Particular solutions in a notched pentagon

The vertices are A(0, 0), B(2, 0), C(5, 3), D(2, 2) and E(1, 3), anticlockwise. Enclose the lowest eigenvalues of the continuum −∇² with hard walls.

Bounds are rounded outwards (lower ones down, upper ones up), and the relative error ε is rounded up.

In polar coordinates about a corner, with θ = 0 on the next side and continuous across the polygon, write [ν] = J_ν(1.94r) sin νθ. If ν is a multiple of 180°/angle, this vanishes on both adjacent sides. The sum u of the terms below solves −∇²u = 1.94²u exactly, and is fitted to be small on the walls. Every fit starts from an accurate finite-element estimate of the level.

corner | angle | terms | r, θ at (1.6, 1) | value there
A | 71.57° | 0.62[2.515] + 0.24[5.030] | 1.887, 32.0° | 0.2865
B | 135° | 1.52[4/3] − 0.7[8/3] + 1.34[4] − 0.94[16/3] | 1.077, 66.8° | 0.7580
C | 26.57° | −3[6.776] | 3.945, 12.0° | −0.9400
D | 243.43° | 1.35[0.739] + 0.11[1.479] − 0.75[2.218] − 0.57[2.958] + 1.31[3.697] + 1.21[4.437] − 0.25[5.176] | 1.077, 113.2° | 1.0899
E | 63.43° | −0.45[2.838] | 2.088, 35.1° | −0.1957

side | u at its midpoint, corner by corner | proved bound on its size along the side
AB | −0.559 + 0.594 − 0.040 = −0.005 | 0.028
BC | −0.0934 + 0.0425 + 0.0464 = −0.0045 | 0.018
CD | −0.11753 − 0.03681 + 0.15430 = −0.00004 | 0.0073
DE | −0.0581 − 0.6308 + 0.6899 = 0.0010 | 0.0077
EA | 0.2587 − 0.2691 = −0.0104 | 0.012

On the disc of radius 0.95 about (1.6, 1), the angular mean of u is 0.999 J₀(1.94r), whose square integrates to 0.999²π×0.95²(J₀² + J₁²), with J₀ = 0.315 and J₁ = 0.582 at the rim. So ‖u‖ ≥ 1.11. Then ε = (wall maximum)√area/‖u‖ ≤ 0.028√7/1.11 ≤ 0.067, and Moler–Payne puts a level between 1.94²/(1 ± ε), in [3.52, 4.04]. It is λ₁, since finite elements prove λ₂ ≥ 7.70. Longer sums, with the wavenumber refitted, give:

terms | relative error ε | lower | upper | time
16 | 0.043 | 3.58 | 3.92 | 0.2 s
24 | 0.0048 | 3.736 | 3.773 | 0.3 s
32 | 0.00048 | 3.7527 | 3.7564 | 0.3 s
40 | 4.6×10⁻⁵ | 3.75437 | 3.75472 | 0.4 s
48 | 1.2×10⁻⁵ | 3.754498 | 3.754589 | 0.5 s

With one corner left out and all 32 terms placed at the others, ε is 0.43 without D (ν = 0.739), 0.034 without B (ν = 4/3), 0.0015 without A (ν = 2.515), 0.00086 without E (ν = 2.838) and 0.00046 without C (ν = 6.776).

Higher levels are enclosed in the same way, and numbered by finite-element bounds on their neighbours.

level | the one before ≤ | the next ≥ | ε, 48 terms | enclosure
2 | 3.76 | 9.71 | 1.1×10⁻⁵ | 7.78108 to 7.78126
3 | 7.79 | 11.5 | 4.3×10⁻⁵ | 9.82700 to 9.82785
4 | 9.83 | 15.6 | 1.5×10⁻⁵ | 11.69538 to 11.69574